Three-index conditions on a few orbitals: triplet CuF₃, (14e, 9o)

The model geometry, chosen for the triplet, is planar D3h, with these bond lengths in Å: each Cu–F 1.77. H is the Coulomb Hamiltonian of 14 electrons in the 9 natural orbitals of a ³B₂ CASSCF/cc-pVDZ solution, with 21 inner orbitals (10 a₁, 1 a₂, 4 b₁, 6 b₂) kept full. This finite model is defined by its integrals in double precision, and its lower bounds say nothing about the continuum.

Orbitals (C2v labels; main atomic weights; outer means beyond the valence shells):
1 (a₁): σ(Cu–F); F 2p 91%
2 (a₁), 3 (a₂), 4 (b₁): Cu 3d
5 (a₁): σ(Cu–F1); F2/F3 2p 36%, Cu 3d 35%
6 (b₂): mixed; F2/F3 2p 51%, Cu 3d 35%
7 (a₁): σ*(Cu–F1); Cu 3d 64%, F2/F3 2p 18%
8 (b₂): σ*(Cu–F2, Cu–F3); Cu 3d 64%, F2/F3 2p 27%
9 (a₁): outer Cu d

The determinant Φ with occupations |222222110⟩ and unpaired spins up lies at −1937.1860 hartree. E is H's lowest triplet eigenvalue, in millihartree (mEh) from there, and −E will be called the correlation energy. On which orbitals must T1 and T2′ be imposed to mend the DQG lower bound?

Energy bounds are rounded outwards (lower ones down, upper ones up). The gaps and percentages that follow come from the printed numbers.

⟨H⟩ is linear in the one- and two-electron density matrices (the moments), so its minimum under conditions that every state obeys is a lower bound, here certified in interval arithmetic. The minimizing moments are called the optimum. With annihilators a, occupations n = a†a and their total N, ⟨B†B⟩ ≥ 0 for any linear combination B of monomials aa (D), a†a† (Q) or a†a (G). For aaa (T1) or a†aa (T2), the three-electron terms cancel in ⟨B†B + BB†⟩ ≥ 0. T2′ is ⟨B†B + CC†⟩ ≥ 0, where C is of type a†aa and B adds single annihilators to it. With S_z = S = 1, the sum rules are ⟨X(N↑ − 8)⟩ = ⟨X(N↓ − 6)⟩ = ⟨XS₊⟩ = 0 for X = 1 or a†a.

Full CI (170 ³B₂ functions) gives a state Ψ with the leading weights |222222110⟩ 0.918, |222211220⟩ 0.041, |221122220⟩ 0.030, |212221121⟩ 0.0032, |212212211⟩ 0.0032, |202222112⟩ 0.0023 and occupations 1.999, 1.987, 1.969, 1.969, 1.955, 1.955, 1.076, 1.076, 0.014. Ψ proves E ≤ −66.2469 and is numerically exact, so a lower bound's gap to that is its own slack. DQG gives E ≥ −68.069 in 2.1 s, a gap of 1.8221 mEh, or 2.8% of the correlation energy.

Restricted to k orbitals, T1 and T2′ are matrices with one row for each operator, or C(2k,3) + 2k C(2k,2) + 2k rows. The DQG optimum, with (uncertified) occupations 1.999, 1.985, 1.968, 1.968, 1.953, 1.953, 1.078, 1.078, 0.016, violates them by over 10⁻⁵ on 0 of the 36 pairs, 7 of the 84 triples and 34 of the 126 quadruples of orbitals. An eigenvalue is the least value of a condition's mean square over B with coefficients of norm 1. Each line below adds the conditions on one of the most violated sets to DQG, or on all sets of a size at once, as separate matrices.
orbitals | rows | lowest eigenvalue | E ≥ | DQG gap closed
{1,2,9} | 116 | −0.00013 | −68.045 | 1.3%
{2,7,9} | 116 | −0.00004 | −68.069 | 0%
{2,8,9} | 116 | −0.00004 | −68.069 | 0%
{2,5,7,9} | 288 | −0.00071 | −67.851 | 12%
{2,6,8,9} | 288 | −0.00071 | −67.856 | 12%
{1,2,5,9} | 288 | −0.00013 | −68.043 | 1.4%
{1,2,6,9} | 288 | −0.00013 | −68.043 | 1.4%
all pairs | 1152 | – | −68.069 | 0%

Now grow the best of those quadruples, 2 [Cu 3d], 5 [σ(Cu–F1)], 7 [σ*(Cu–F1)] and 9 [outer Cu d], by adding each time the orbital that exposes the lowest eigenvalue. The DQG optimum violates T1 on the set. For B = a₉↓a₅↓a₂↓ (braces are anticommutators), {B†, B} = n₂↓n₅↓n₉↓ + (1−n₂↓)(1−n₅↓)(1−n₉↓) = 1 − n₂↓ − n₅↓ − n₉↓ + n₂↓n₅↓ + n₂↓n₉↓ + n₅↓n₉↓ has the mean 0.00017 in Ψ, but −0.00002 in that optimum.
The DQG optimum violates T2′ on the set. Take B₁ = a†₇↑a₅↓a₂↓ and B₂ = a†₉↑a₉↓a₂↓.
rounded mean of | Ψ | DQG
{B₁†, B₁} = n₂↓n₅↓(1−n₇↑) + (1−n₂↓)(1−n₅↓)n₇↑ = n₇↑ + n₂↓n₅↓ − n₂↓n₇↑ − n₅↓n₇↑ | 0.002432 | 0.003566
{B₂†, B₂} = n₂↓(1−n₉↑)n₉↓ + (1−n₂↓)n₉↑(1−n₉↓) | 0.000254 | −0.000001
{B₁†, B₂} = [n₂↓ + (1−n₂↓)]a†₅↓a†₉↑a₉↓a₇↑ = a†₅↓a†₉↑a₉↓a₇↑ | 0.000234 | 0.000268
The last column's −0.000001 for B₂ is already impossible, and the cross term makes it worse. For B = B₁ − 9B₂, ⟨B†B + BB†⟩ = 0.003566 − 81×0.000001 − 18×0.000268 = −0.001339, against 0.018794 in Ψ. With 288 rows on {2,5,7,9} (2.4 s), E ≥ −67.851: 12% of the DQG gap is closed.

Adding orbital 1, 3, 4, 6 or 8 would expose an eigenvalue of −0.00020, −0.00065, −0.00065, −0.0021 or −0.00089, so 6 [mixed] is next. The previous optimum violates T1 on the enlarged set. Take B₁ = a₆↓a₅↓a₂↑, B₂ = a₉↑a₆↓a₅↓ and B₃ = a₉↑a₇↓a₆↓.
rounded mean of | Ψ | optimum
{B₁†, B₁} = n₂↑n₅↓n₆↓ + (1−n₂↑)(1−n₅↓)(1−n₆↓) = 1 − n₂↑ − n₅↓ − n₆↓ + n₂↑n₅↓ + n₂↑n₆↓ + n₅↓n₆↓ | 0.94948 | 0.95094
{B₂†, B₂} = n₅↓n₆↓n₉↑ + (1−n₅↓)(1−n₆↓)(1−n₉↑) | 0.04441 | 0.04471
{B₃†, B₃} = n₆↓n₇↓n₉↑ + (1−n₆↓)(1−n₇↓)(1−n₉↑) | 0.00373 | 0.00170
{B₁†, B₂} = [n₅↓n₆↓ − (1−n₅↓)(1−n₆↓)]a†₂↑a₉↑ = −(1 − n₅↓ − n₆↓)a†₂↑a₉↑ | −0.01511 | −0.01108
{B₁†, B₃} = [n₆↓ + (1−n₆↓)]a†₂↑a†₅↓a₉↑a₇↓ = a†₂↑a†₅↓a₉↑a₇↓ | −0.03935 | −0.04043
{B₂†, B₃} = −[n₆↓n₉↑ − (1−n₆↓)(1−n₉↑)]a†₅↓a₇↓ = (1 − n₆↓ − n₉↑)a†₅↓a₇↓ | −0.00123 | −0.00259
For B = B₁ + B₂ + 20B₃, the last column gives ⟨B†B + BB†⟩ = 0.95094 + 0.04471 + 400×0.00170 − 2×0.01108 − 40×0.04043 − 40×0.00259 = −0.06731, against 0.83247 in Ψ.
The previous optimum violates T2′ on the enlarged set. Take B₁ = a†₆↓a₉↓a₇↓ and B₂ = a†₆↓a₅↓a₂↓.
rounded mean of | Ψ | optimum
{B₁†, B₁} = (1−n₆↓)n₇↓n₉↓ + n₆↓(1−n₇↓)(1−n₉↓) = n₆↓ − n₆↓n₇↓ − n₆↓n₉↓ + n₇↓n₉↓ | 0.9188 | 0.9195
{B₂†, B₂} = n₂↓n₅↓(1−n₆↓) + (1−n₂↓)(1−n₅↓)n₆↓ | 0.0033 | 0.0002
{B₁†, B₂} = [(1−n₆↓) + n₆↓]a†₇↓a†₉↓a₅↓a₂↓ = a†₇↓a†₉↓a₅↓a₂↓ | −0.0384 | −0.0389
In the last column the cross term's size exceeds the Cauchy–Schwarz limit √(0.9195×0.0002) = 0.0136. For B = B₁ + 15B₂, ⟨B†B + BB†⟩ = 0.9195 + 225×0.0002 − 30×0.0389 = −0.2025, against 0.5093 in Ψ. With 580 rows on {2,5,6,7,9} (3.8 s), E ≥ −67.640: 24% of the DQG gap is closed.

Adding orbital 1, 3, 4 or 8 would expose an eigenvalue of −0.00025, −0.00030, −0.00029 or −0.0041, so 8 [σ*(Cu–F2, Cu–F3)] is next. The previous optimum violates T1 on the enlarged set. For B = a₉↑a₈↓a₆↓, {B†, B} = n₆↓n₈↓n₉↑ + (1−n₆↓)(1−n₈↓)(1−n₉↑) = 1 − n₆↓ − n₈↓ − n₉↑ + n₆↓n₈↓ + n₆↓n₉↑ + n₈↓n₉↑ has the mean 0.00047 in Ψ, but −0.00015 in that optimum.
The previous optimum violates T2′ on the enlarged set. Take B₁ = a†₆↓a₉↓a₇↓, B₂ = a†₈↓a₉↓a₅↓ and B₃ = a†₆↓a₅↓a₂↓.
rounded mean of | Ψ | optimum
{B₁†, B₁} = (1−n₆↓)n₇↓n₉↓ + n₆↓(1−n₇↓)(1−n₉↓) = n₆↓ − n₆↓n₇↓ − n₆↓n₉↓ + n₇↓n₉↓ | 0.9188 | 0.9181
{B₂†, B₂} = n₅↓(1−n₈↓)n₉↓ + (1−n₅↓)n₈↓(1−n₉↓) | 0.0437 | 0.0445
{B₃†, B₃} = n₂↓n₅↓(1−n₆↓) + (1−n₂↓)(1−n₅↓)n₆↓ | 0.0033 | 0.0023
{B₁†, B₂} = −[n₉↓ + (1−n₉↓)]a†₇↓a†₈↓a₆↓a₅↓ = −a†₇↓a†₈↓a₆↓a₅↓ | −0.1942 | −0.1966
{B₁†, B₃} = [(1−n₆↓) + n₆↓]a†₇↓a†₉↓a₅↓a₂↓ = a†₇↓a†₉↓a₅↓a₂↓ | −0.0384 | −0.0388
{B₂†, B₃} = −[n₅↓ + (1−n₅↓)]a†₆↓a†₉↓a₈↓a₂↓ = −a†₆↓a†₉↓a₈↓a₂↓ | 0.0097 | 0.0106
For B = B₁ + 6B₂ − 8B₃, the last column gives ⟨B†B + BB†⟩ = 0.9181 + 36×0.0445 + 64×0.0023 − 12×0.1966 + 16×0.0388 − 96×0.0106 = −0.0887, against 0.0560 in Ψ. With 1,024 rows on {2,5,6,7,8,9} (4.6 s), E ≥ −66.782: 71% of the DQG gap is closed.

Adding orbital 1, 3 or 4 would expose an eigenvalue of −0.0013, −0.00040 or −0.00040, so 1 [σ(Cu–F)] is next. With 1,652 rows on {1,2,5,6,7,8,9} (12 s), E ≥ −66.4286: 90% of the DQG gap is closed.

Adding orbital 3 or 4 would expose an eigenvalue of −0.00008 or −0.00008, so 3 [Cu 3d] is next. With 2,496 rows on {1,2,3,5,6,7,8,9} (19 s), E ≥ −66.4008: 92% of the DQG gap is closed.

Orbital 4 [Cu 3d] comes last. With 3,588 rows on {1,2,3,4,5,6,7,8,9} (28 s), E ≥ −66.3243: 96% of the DQG gap is closed, and 0.0774 mEh (0.12% of the correlation energy) is left.

So 6 of the 9 orbitals, with 29% of the rows, bring 74% of what all 9 gain.